The low levels of an electron and 6 charges in a centred trigonal bipyramid

Centre 1 (charge 8) is at (0,0,0); centres 2–4 (charge −0.5) are at height z = 0, 2.5 from the z axis, at azimuths 0°, 120° and 240°; centre 5 (charge −0.5) is at (0,0,2.5); centre 6 (charge −0.5) is at (0,0,−2.5). They are held fixed. An electron in ℝ³, at distances r₁, …, r₆ from them, has H = −½Δ − 8/r₁ + 0.5/r₂ + … + 0.5/r₆ in atomic units. Which levels lie below −2, and in what order?

Bounds are rounded outwards (lower ones down, upper ones up). Gaps come from the printed bounds.

The point group D₃h makes the sites within {2–4} and {5,6} equivalent. Its 6 symmetry sectors are named here by a function that belongs to each, about the centroid, (s) being the invariant one and φ the azimuth; (x,y) and (xz) are 2-fold. The second level of (s) is called 2(s). One s orbital on each of the 6 sites spans 3×(s), (x,y) and (z), and the 18 p orbitals span 2×(s), 4×(x,y), 3×(z), 2×(xz) and (sin 3φ).

Charge 8 alone has shells at −32, −8 and −32/9, and the others add 1.00 at its site. First-order perturbation theory within each shell is uncertified, and its states, described in brackets, needn't resemble the true ones. Matched to each sector's levels by rank, it puts 1(s) (1s) near −31.00, 1(x,y) (2p) near −7.002, 2(s) (2s) near −7.000, 1(z) (2p) near −6.997, 2(x,y) (mostly 3p) near −2.600, 1(xz) (3d) near −2.570, 3(s) (mostly 3s) near −2.569, 2(z) (3p) near −2.545, 3(x,y) (mostly 3d) near −2.532 and 4(s) (mostly 3d) near −2.519.

By Birman–Schwinger, the levels below −(2)²/2 are as many as the eigenvalues above 2 of Σ ZᵢPᵢₙ/n, where Zᵢ is site i's charge and Pᵢₙ projects on its shell n of Sturmians (hydrogen orbitals with exponent 2) in the inner product of −½Δ + 2. Past shell N, 0 ≤ 1/n ≤ 1/(N+1). The count is largest with 1/(N+1) for the charge 8 and 0 for the negative ones, and smallest the other way round. The larger count is finite once 8/(N+1) < 2, from N = 4 on. Interval arithmetic gives these numbers of levels in each sector, and of states in all:
N | (s) | (x,y) | (z) | (xz) | others | states | time
2 | ≥2 | ≥1 | ≥1 | ≥0 | ≥0 | ≥5 | 20 ms
3 | ≥2 | ≥2 | ≥1 | ≥0 | ≥0 | ≥7 | 20 ms
4 | 4 | 3 | 2 | 1 | 0 | 14 | 60 ms
So exactly 14 states, not counting spin, lie below −2.

Moving the exponent from 2 until a count changes encloses each level E.
level | N=4 (0.3 s) | N=8 (0.9 s) | N=11 (4.2 s) | functions | last gap/(−E)
1(s) | [−32.1, −28.1] | [−32.0, −29.8] | [−31.9, −30.3] | 348 | 5%
2(s) | [−7.91, −6.06] | [−7.18, −6.59] | [−7.17, −6.73] | 348 | 7%
3(s) | [−3.33, −2.15] | [−2.80, −2.46] | [−2.65, −2.50] | 348 | 6%
4(s) | [−3.08, −2.06] | [−2.69, −2.34] | [−2.62, −2.41] | 348 | 9%
1(x,y) | [−7.98, −6.10] | [−7.54, −6.77] | [−7.27, −6.89] | 546 | 6%
2(x,y) | [−3.35, −2.21] | [−2.84, −2.51] | [−2.75, −2.55] | 546 | 8%
3(x,y) | [−3.13, −2.07] | [−2.77, −2.38] | [−2.66, −2.46] | 546 | 8%
1(z) | [−7.97, −6.10] | [−7.53, −6.76] | [−7.26, −6.89] | 298 | 5%
2(z) | [−3.10, −2.06] | [−2.76, −2.36] | [−2.71, −2.45] | 298 | 11%
1(xz) | [−3.32, −2.21] | [−2.83, −2.50] | [−2.67, −2.54] | 458 | 5%
Of 35 pairs of levels in different sectors, these columns order 19, 19 and 19. N = 11 proves 1(s) < (1(x,y), 1(z), 2(s), not fully ordered) < (2(x,y), 2(z), 1(xz), 3(x,y), 3(s), 4(s), not fully ordered).

The counts are also what Lehmann's method needs. If (H−λ)(H+2) is negative on the span of m independent trial functions of a sector, the top m of its counted levels lie above λ. With Ritz's upper bounds, even-tempered s, p, d and f Gaussians of that symmetry give
1(s) in [−31.0014, −30.9999], 2(s) in [−7.0015, −6.9998], 3(s) in [−2.5832, −2.5764] and 4(s) in [−2.5293, −2.5230] (188 functions, 28 s);
1(x,y) in [−7.00215, −7.00142], 2(x,y) in [−2.6070, −2.6024] and 3(x,y) in [−2.5413, −2.5355] (176 functions, 45 s);
1(z) in [−6.99764, −6.99693] and 2(z) in [−2.5543, −2.5501] (117 functions, 20 s);
1(xz) in [−2.5759, −2.5705] (99 functions, 35 s).
Taking the better of each pair of bounds, 1(s) < (1(x,y), 2(s), overlapping) < 1(z) < 2(x,y) < 3(s) < 1(xz) < 2(z) < 3(x,y) < 4(s).

The first-order estimate wrongly puts 1(xz) below 3(s).

With all lengths times 1.5, N = 11 gives 1(s) in [−32.0, −30.3], 1(x,y) in [−7.76, −7.12], 2(s) in [−7.47, −7.01], 1(z) in [−7.76, −7.12], 2(x,y) in [−3.10, −2.83], 3(s) in [−3.09, −2.82], 1(xz) in [−3.10, −2.83], 2(z) in [−3.03, −2.73], 3(x,y) in [−3.03, −2.74] and 4(s) in [−2.99, −2.72]. These enclosures don't show that any pair changes order.